Lower bounds from smaller clusters, for charges (+2, +2, −1, −2) of masses (1, 1, 1, 1)

Four point charges move in continuous three-dimensional space, with H = Σ pᵢ²/2mᵢ + Σᵢ<ⱼ qᵢqⱼ/rᵢⱼ and ħ = 1. Particles 1 to 4 have charges +2, +2, −1, −2 and masses 1, 1, 1, 1. E is the bottom of the spectrum, at zero total momentum, with identical particles symmetric in space. Labels such as 13 name groups of particles. Bound E by splitting H.

Bounds are rounded outwards (lower ones down, upper ones up). Gaps, and percentages of them, come from the printed numbers.

If H is split into pieces, E is at least the sum of their ground energies. An attraction −g/r with kinetic energy νk²/2, where the momentum k is conjugate to the separation, has the ground energy −g²/(2ν). An isolated pair has ν = 1/mᵢ + 1/mⱼ:
attracting pairs | g | ν | energy alone
13, 23 | 2 | 2 | −1
14, 24 | 4 | 2 | −4

Drop the repulsions (12, 34) and divide each particle's kinetic energy equally among its attractions. Rounded down, the pairs get ν₁₃ = ν₁₄ = ν₂₃ = ν₂₄ = 1, so E ≥ −½[2 × 4/1 + 2 × 16/1] = −20.000. Better, particle 1 gives 0.17 to 13 and 0.83 to 14; 2 gives 0.17 to 23 and 0.83 to 24; 3 gives 0.5 to 13 and 0.5 to 23; 4 gives 0.5 to 14 and 0.5 to 24. Then ν₁₃ = ν₂₃ = 0.67; ν₁₄ = ν₂₄ = 1.33, and E ≥ −½[2 × 4/0.67 + 2 × 16/1.33] ≥ −18.001.

At zero total momentum p₁ can be eliminated, and any combination Σcₙpₙ with cⱼ − cᵢ = 1 (and c₁ = 0) is conjugate to the separation of i and j. A semidefinite program picks
k₁₃ = 0.407p₂ + p₃ + 0.292p₄, ν₁₃ = 1.119
k₁₄ = 0.688p₂ + 0.495p₃ + p₄, ν₁₄ = 1.72
k₂₃ = −0.407p₂ + 0.593p₃ − 0.114p₄, ν₂₃ = 1.119
k₂₄ = −0.688p₂ − 0.193p₃ + 0.312p₄, ν₂₄ = 1.72
To three decimals, Σνk² is 1.999p₂² + 1.998p₃² + 1.997p₄² + 1.999p₂·p₃ + 1.998p₂·p₄ + 1.998p₃·p₄, and twice the kinetic energy is 2p₂² + 2p₃² + 2p₄² + 2p₂·p₃ + 2p₂·p₄ + 2p₃·p₄. Unrounded, the latter minus the former is positive semidefinite. So E ≥ −½[2 × 4/1.119 + 2 × 16/1.72] ≥ −12.877.

A triple can also keep part of a repulsion. Each takes a positive part of the kinetic form, which fixes its three ν (rounded here, with their shares of the isolated values; the rest of each is spent in triples that lack that pair). Its energy is at least inf (hφ)/φ for its Hamiltonian h and any φ > 0 (Barta). Here log φ is a polynomial of 255 terms in compactified distances, and Bernstein expansions verify the infimum. With optimized shares:
134 (and likewise 234): potential −1.36/r₁₃ − 0.76/r₁₄ + 1/r₃₄, with ν₁₃ = 1.0614 (53%), ν₁₄ = 0.4525 (23%), ν₃₄ = 0.1912 (9.6%). Its pair 13 alone would have −0.8713, and the triple is above −0.8777.
123: potential −0.64/r₁₃ − 0.64/r₂₃ + 0.48/r₁₂, with ν₁₃ = 0.6202 (31%), ν₂₃ = 0.6202 (31%), ν₁₂ = 0.0306 (1.5%). Its pair 13 alone would have −0.3302, and the triple is above −0.4640.
124: potential −3.24/r₁₄ − 3.24/r₂₄ + 3.52/r₁₂, with ν₁₄ = 1.526 (76%), ν₂₄ = 1.526 (76%), ν₁₂ = 0.794 (40%). Its pair 14 alone would have −3.440, and the triple is above −3.5171.
So E ≥ −2 × 0.8777 − 0.4640 − 3.5171 ≥ −5.737.

From above, 200 correlated Gaussians give E ≤ −5.244, in ball arithmetic. Relative to that energy:
pieces | E ≥ | gap | seconds
pairs, equal shares | −20.000 | 281% | –
pairs, tuned shares | −18.001 | 243% | –
pairs, mixed momenta | −12.877 | 146% | 0.02
triples | −5.737 | 9.4% | 65
Thus −5.737 ≤ E ≤ −5.244, from the row for triples. Triples close 94% of the gap that pairs leave.

The rest is uncertified. The triples' own trial energies add up to −5.680, so up to about 12% of their gap comes from bounding them, and the rest from the splitting. With the repulsions dropped, the best triples would give about −12.6. In the Gaussian state the repulsion is 2.84 (12) and 1.37 (34), or 55% of the pairs' gap of 7.633. Each triple's mean in that state exceeds its bound. The last column is the loss, relative to |E|, of the best splitting without that triple and its copies.
triple | mean | excess, over all copies | loss without it
134 (×2) | −0.7419 | 0.2716 | 32%
123 | −0.3848 | 0.0792 | 5.3%
124 | −3.3754 | 0.1417 | 64%

The relaxations' optimal ⟨1/r⟩, beside the Gaussian state's:
pairs | coupling | pairs' optimum | triples' optimum | Gaussians
12 | +4 | dropped | 0.62 | 0.709
13, 23 | −2 | 1.79 | 0.95 | 0.838
14, 24 | −4 | 2.33 | 1.4 | 1.42
34 | +2 | dropped | 0.63 | 0.686